Ternary alloy on the ABC-stacked triangular lattice: how to share the energy among clusters

The infinite ABC-stacked triangular lattice consists of the integer points (x, y, z) with x − y ≡ z mod 3, with metric R² = x² + xy + y² + 4z². Each site holds an atom X, Y or Z. An X or Y has the energy −μ, and a pair of them has V, labelled by its symmetry class and species. Z has no energy.

class | R² | example | pairs per site
1 | 3 | (0,0,0) to (1,1,0) | 3
2 | 5 | (0,0,0) to (1,0,1) | 3

Bound the ground-state energy per site, E₀, for (V₁_XX, V₁_YY, V₁_XY, V₂_XX, V₂_YY, V₂_XY, μ_X, μ_Y) = (3, 1, −2, 1, 1, 1, 5, 1), (10, 1, −2, 5, 6, 6, 32, 6) and (8, 6, 4, −4, 1, 2, 12, 19).

With θ and P the fractions of sites and of ordered pairs that hold those species, the energy per site is E = 3V₁_XX P₁_XX + 3V₁_YY P₁_YY + 6V₁_XY P₁_XY + 3V₂_XX P₂_XX + 3V₂_YY P₂_YY + 6V₂_XY P₂_XY − μ_X θ_X − μ_Y θ_Y. If a cluster's energy ε averages to E over its symmetry images, then E₀ ≥ min ε. Equal shares divide each coefficient by the number of such terms in the cluster. Optimized shares, from a linear program, move weight between terms that are congruent under the lattice's symmetries. Consistent marginals also allow differences of congruent products that are not in H, which average to zero too. Every bound is checked exactly on all states. The clusters need not be nested, and a site's letter also stands for its value.

sites | cluster | terms in θ_X, θ_Y, P₁_XX, P₁_YY, P₁_XY, P₂_XX, P₂_YY, P₂_XY | states up to symmetry
4 | a (2,−1,0), b (0,0,0), c (1,1,0), d (1,0,1) | 4, 4, 3, 3, 6, 3, 3, 6 | 30
6 | a (0,0,0), b (1,1,0), c (−1,2,0), d (1,0,1), e (−1,1,1), f (0,2,1) | 6, 6, 6, 6, 12, 6, 6, 12 | 92
7 | a (2,−1,0), b (0,0,0), c (1,1,0), d (1,0,1), e (1,−1,2), f (2,0,2), g (0,1,2) | 7, 7, 6, 6, 12, 6, 6, 12 | 276
8 | a (0,1,−1), b (0,0,0), c (1,1,0), d (−1,2,0), e (1,0,1), f (−1,1,1), g (0,2,1), k (0,1,2) | 8, 8, 6, 6, 12, 12, 12, 24 | 771

The 4-site cluster can be checked by hand. The table below lists its states up to symmetry, with their sums of the terms in θ_X, θ_Y, P₁_XX, P₁_YY, P₁_XY, P₂_XX, P₂_YY, P₂_XY, and their energies.
For (3, 1, −2, 1, 1, 1, 5, 1), equal shares for (θ_X, θ_Y, P₁_XX, P₁_YY, P₁_XY, P₂_XX, P₂_YY, P₂_XY) are (−5/4, −1/4, 3, 1, −2, 1, 1, 1), which gives ε₁ ≥ −19/4. Adding −(3/4)dˣ + (1/4)(aˣ + bˣ + cˣ) − (51/20)dʸ + (17/20)(aʸ + bʸ + cʸ) + (2/5)(aˣdʸ + bˣdʸ + cˣdʸ) − (2/5)(aʸdˣ + bʸdˣ + cʸdˣ) (aˣ is 1 if a holds X, and otherwise 0), which averages to 0, gives ε₁′ ≥ −14/5.
For (10, 1, −2, 5, 6, 6, 32, 6), equal shares are (−8, −3/2, 10, 1, −2, 5, 6, 6), which gives ε₂ ≥ −14. Adding (12/7)dˣ − (4/7)(aˣ + bˣ + cˣ) − (117/14)dʸ + (39/14)(aʸ + bʸ + cʸ) + (18/7)(aˣdʸ + bˣdʸ + cˣdʸ) − (18/7)(aʸdˣ + bʸdˣ + cʸdˣ), which averages to 0, gives ε₂′ ≥ −69/7.
For (8, 6, 4, −4, 1, 2, 12, 19), equal shares are (−3, −19/4, 8, 6, 4, −4, 1, 2), which gives ε₃ ≥ −10. Adding (33/5)dˣ − (11/5)(aˣ + bˣ + cˣ) + (51/20)dʸ − (17/20)(aʸ + bʸ + cʸ), which averages to 0, gives ε₃′ ≥ −34/5.

abcd | sums of its terms | 4ε₁ | 5ε₁′ | 2ε₂ | 7ε₂′ | 4ε₃ | 5ε₃′
ZZZZ | 0, 0, 0, 0, 0, 0, 0, 0 | 0 | 0 | 0 | 0 | 0 | 0
ZZZX | 1, 0, 0, 0, 0, 0, 0, 0 | −5 | −10 | −16 | −44 | −12 | 18
ZZZY | 0, 1, 0, 0, 0, 0, 0, 0 | −1 | −14 | −3 | −69 | −19 | −11
ZZXZ | 1, 0, 0, 0, 0, 0, 0, 0 | −5 | −5 | −16 | −60 | −12 | −26
ZZXX | 2, 0, 0, 0, 0, 1, 0, 0 | −6 | −10 | −22 | −69 | −40 | −28
ZZXY | 1, 1, 0, 0, 0, 0, 0, 1 | −2 | −12 | −7 | −69 | −23 | −27
ZZYZ | 0, 1, 0, 0, 0, 0, 0, 0 | −1 | 3 | −3 | 9 | −19 | −28
ZZYX | 1, 1, 0, 0, 0, 0, 0, 1 | −2 | −4 | −7 | −11 | −23 | 0
ZZYY | 0, 2, 0, 0, 0, 0, 1, 0 | 2 | −6 | 6 | −18 | −34 | −34
ZXXZ | 2, 0, 1, 0, 0, 0, 0, 0 | 2 | 5 | −12 | −50 | 8 | −12
ZXXX | 3, 0, 1, 0, 0, 2, 0, 0 | 5 | 5 | −8 | −24 | −36 | −34
ZXXY | 2, 1, 1, 0, 0, 0, 0, 2 | 9 | 5 | 9 | 1 | 5 | −3
ZXYZ | 1, 1, 0, 0, 1, 0, 0, 0 | −14 | −12 | −23 | −65 | −15 | −34
ZXYX | 2, 1, 0, 0, 1, 1, 0, 1 | −11 | −14 | −17 | −50 | −35 | −26
ZXYY | 1, 2, 0, 0, 1, 0, 1, 1 | −7 | −14 | −2 | −32 | −22 | −30
ZYYZ | 0, 2, 0, 1, 0, 0, 0, 0 | 2 | 11 | −4 | 25 | −14 | −26
ZYYX | 1, 2, 0, 1, 0, 0, 0, 2 | 5 | 7 | 4 | 29 | −10 | 12
ZYYY | 0, 3, 0, 1, 0, 0, 2, 0 | 9 | 7 | 17 | 40 | −25 | −27
XXXZ | 3, 0, 3, 0, 0, 0, 0, 0 | 21 | 30 | 12 | 30 | 60 | 42
XXXX | 4, 0, 3, 0, 0, 3, 0, 0 | 28 | 35 | 26 | 91 | 0 | 0
XXXY | 3, 1, 3, 0, 0, 0, 0, 3 | 32 | 37 | 45 | 141 | 65 | 61
XXYZ | 2, 1, 1, 0, 2, 0, 0, 0 | −15 | −12 | −23 | −69 | 21 | 0
XXYX | 3, 1, 1, 0, 2, 2, 0, 1 | −8 | −9 | −7 | −19 | −15 | −12
XXYY | 2, 2, 1, 0, 2, 0, 1, 2 | −4 | −7 | 10 | 24 | 22 | 14
XYYZ | 1, 2, 0, 1, 2, 0, 0, 0 | −19 | −14 | −28 | −63 | 6 | −12
XYYX | 2, 2, 0, 1, 2, 1, 0, 2 | −12 | −13 | −10 | −24 | −6 | 6
XYYY | 1, 3, 0, 1, 2, 0, 2, 1 | −8 | −11 | 5 | 12 | 3 | −3
YYYZ | 0, 3, 0, 3, 0, 0, 0, 0 | 9 | 24 | −3 | 48 | 15 | 6
YYYX | 1, 3, 0, 3, 0, 0, 0, 3 | 16 | 23 | 17 | 76 | 27 | 54
YYYY | 0, 4, 0, 3, 0, 0, 3, 0 | 20 | 25 | 30 | 105 | 8 | 10

For (3, 1, −2, 1, 1, 1, 5, 1), take species Z where x + 2z ≡ 0, 4 mod 9; species X for 2, 5, 8; otherwise species Y (9-site cell). Its moments (θ_X, θ_Y, P₁_XX, P₁_YY, P₁_XY, P₂_XX, P₂_YY, P₂_XY) are (1/3, 4/9, 0, 1/9, 2/9, 1/9, 4/27, 4/27), so E₀ ≤ −25/9. The table gives a lowest state of each cluster under equal shares, and its lower bounds. Gaps, in brackets, are relative to the ordering energy (a uniformly random configuration’s energy minus this one’s), −2/3 + 25/9 = 19/9. An entry “same” repeats the bound to its left.

sites | lowest state | equal | optimized | marginals
4 | XYYZ | −19/4 (93%) | −14/5 (1.1%) | same
6 | ZXYXYZ | −3 (11%) | same | same
7 | XYYZXYY | −5 (105%) | −14/5 (1.1%) | same
8 | ZXYYZXYX | −13/4 (22%) | −14/5 (1.1%) | −25/9

So E₀ = −25/9. On 4 sites equal shares pick XYYZ, which, averaged over the cluster's symmetries, gives ⟨aʸ⟩ = 2/3 but ⟨dʸ⟩ = 0, although these are congruent. On 8 sites optimized shares still allow ZXYYZZZY (1/5), ZXYYXYZY (2/5), XZXYXYZY (1/5) and XZXYYXZX (1/5), which give ⟨bʸcˣeʸ⟩ = 1/30 but ⟨aʸbʸcˣ⟩ = 1/20.

For (10, 1, −2, 5, 6, 6, 32, 6), take species Y where 2x − y + z ≡ 0 mod 6; species X for 1, 5; otherwise species Z (6-site cell). Its moments are (1/3, 1/6, 1/18, 0, 1/9, 1/9, 0, 0), so E₀ ≤ −29/3. Gaps, in brackets, are relative to the ordering energy, −8/3 + 29/3 = 7. Consistent marginals gain nothing over optimized shares on these clusters.

sites | lowest state | equal | optimized
4 | XYYZ | −14 (62%) | −69/7 (2.7%)
6 | ZZXXZZ | −32/3 (14%) | same
7 | XYYZXYY | −109/7 (84%) | −69/7 (2.7%)
8 | XZZXXZZX | −27/2 (55%) | −29/3

So E₀ = −29/3.

For (8, 6, 4, −4, 1, 2, 12, 19), take species Y where y ≡ 0 mod 5; species X for 2, 3; otherwise species Z (5-site cell). Its moments are (2/5, 1/5, 2/15, 0, 1/15, 4/15, 1/15, 0), so E₀ ≤ −34/5. Gaps, in brackets, are relative to the ordering energy, −8/3 + 34/5 = 62/15. Consistent marginals gain nothing over optimized shares on these clusters.

sites | lowest state | equal | optimized
4 | ZZXX | −10 (77%) | −34/5
6 | ZXYXYZ | −47/6 (25%) | same
7 | ZZXXZZX | −64/7 (57%) | −34/5
8 | XZZXZZXX | −9 (53%) | −34/5

So E₀ = −34/5. On 4 sites equal shares pick ZZXX, which gives ⟨aˣ⟩ = 1/3 but ⟨dˣ⟩ = 1.

The linear programs for the two largest clusters took 0.1 s on 7 sites and 0.2 s on 8 sites.